The vertical singlet–triplet gap of the benzenium ion, by partitioning

The benzenium ion, C₆H₇⁺, has the SMILES C1=C[CH+]C=CC1, whose order numbers its heavy atoms. Its heavy atoms are held planar, with these (x, y, z) in Å and their images under x → −x and y → −y: C1 (0, −1.26, −0.54), C2 (0, −1.24, 0.84), C3 (0, 0, 1.51), C6 (0, 0, −1.31), H on C6 (0.85, 0, −2.02). The other hydrogens lie on the outer bisectors, with C–H = 1.09 Å. π means odd in x. Ĥ is the Coulomb Hamiltonian of 6 π electrons (36 more are frozen) in 7 orbitals: π₁² π₂² π₃² of Hartree–Fock (RHF) in cc-pVDZ, and the 4 virtual π combinations closest to the STO-3G space. Its rounded integrals define a finite-basis problem, not the continuum one. Energies are in mEh, with totals counted from E(RHF) = −231.029 Eh. The Fock levels are π₁ −796 (47% on C6), π₂ −636 (29% on C3), π₃ −552 (27% each on C2 and C4), π₄ −116 (37% on C3), π₅ 47 (27% each on C1 and C5), π₆ 184 (31% on C3) and π₇ 432. Percentages are uncertified weights of orbitals on atoms and, below, of vectors in excitations i → a of the RHF determinant (only the largest are listed). The active orbitals are then relaxed to minimize the mean energy of the two states below (CASSCF), and keep their names.

Bound G = E(triplet) − E(singlet) between the lowest states of each spin in these orbitals (labels in C₂v), from growing sets of perturbatively selected configurations. Bounds are rounded outwards. Widths are taken from the printed bounds; other table entries, intermediate steps and diagnostics use unrounded values.

As an exception, the bounds on G come from the printed bounds on the two energies. The Ritz bound U is rounded up.

Each set starts from the heaviest configuration in its spin's lowest state, as found by an untimed diagonalization. The kept configurations give a Ritz bound U, with residual r. Replacing Ĥ's block among the others by anything smaller gives a lower bound, as a small Schur complement. Two choices are a flat floor q, and a scaled diagonal U + κ(D − U), with D each configuration's mean energy. The best q and κ are found from that whole block, and proved by Cholesky factorizations. For small r, the scaled bound is usually about U − e₂/κ, where e₂ = Σr²/(D − U) is the second-order correction.

The singlet (260 ¹A₁ states) starts from RHF's occupations. Its largest second-order terms are 9.70 (π₃² → π₅²), 9.08 (π₂ π₃ → π₄ π₅) and 8.19 (π₃² → π₄²). With a residual norm of 228.34 and q = 144, the flat bound is 72.87 − √(71.13² + 228.34²) > −166.4.
kept | ms | U | ‖r‖ | q | flat bound | e₂ | κ | scaled bound | state that limits κ
1 | 14 | 1.8 | 228 | 144 | −166.4 | 64.3 | 0.32 | −126.8 | 29% π₂ → π₄
4 | 13 | −19.0 | 201 | 179 | −145.8 | 39.4 | 0.41 | −99.6 | 53% π₂ → π₄
11 | 12 | −41.2 | 149 | 229 | −113.9 | 18.8 | 0.53 | −77.0 | 22% π₁ → π₄
29 | 13 | −56.5 | 89.6 | 251 | −85.3 | 5.32 | 0.56 | −66.7 | 28% π₁ → π₄
60 | 15 | −60.9 | 50.7 | 268 | −70.1 | 1.29 | 0.68 | −63.0 | 9.3% π₁ π₃² → π₄ π₆²
117 | 23 | −62.04 | 25.7 | 281 | −64.30 | 0.307 | 0.73 | −62.49 | 10% π₁² π₃ → π₅ π₆²
With 60 kept, the scaled bound is 0.62 under the uncertified −62.377, and the flat one 7.7. Plain U − e₂ is no bound: with 4 kept it gives −58.4, above that −62.377.

The triplet (298 ³B₂ states) starts from π₃ → π₄. Its largest second-order terms are 9.78 (π₂ π₃ → π₄ π₆), 6.99 (π₂ → π₅) and 4.48 (π₁² π₃ → π₄ π₇²). With a residual norm of 203.02 and q = 193, the flat bound is 144.29 − √(48.71² + 203.02²) ≈ −64.5.
kept | ms | U | ‖r‖ | q | flat bound | e₂ | κ | scaled bound | state that limits κ
1 | 17 | 95.6 | 203 | 193 | −64.5 | 55.9 | 0.29 | −20.4 | 39% π₂ → π₅
5 | 16 | 81.7 | 188 | 228 | −47.4 | 38.5 | 0.40 | 4.4 | 41% π₂ π₃ → π₄²
12 | 15 | 65.4 | 158 | 237 | −30.5 | 22.2 | 0.45 | 20.1 | 38% π₂ π₃ → π₄²
32 | 16 | 48.1 | 92.7 | 299 | 14.9 | 6.63 | 0.57 | 36.0 | 22% π₁ π₂ → π₄ π₅
69 | 20 | 43.2 | 62.0 | 573 | 35.3 | 2.26 | 0.67 | 39.6 | 20% π₁ π₂ → π₅ π₆
140 | 32 | 41.02 | 27.1 | 592 | 39.58 | 0.390 | 0.73 | 40.46 | 13% π₁² π₃² → π₄² π₅ π₆
With 69 kept, the scaled bound is 1.0 under the uncertified 40.604, and the flat one 5.3. Plain U − e₂ is no bound: with 5 kept it gives 43.2, above that 40.604. Ignoring the signs outside the kept 69, as Gershgorin's discs do, would cut κ from 0.67 to 0.06.

Factorizations show that no other symmetry of either spin in this space falls below its bound. Row by row, with the better lower bound, G lies in [−22.2, 222.4], [23.4, 181.3], [61.3, 142.4], [92.5, 114.8], [100.5, 106.2] and [102.50, 103.51]. The last is [2.789, 2.817] eV, with a width of 0.98% of the uncertified |G| = 103.0 mEh. In this space the singlet is lower, as row 2 is the first to show.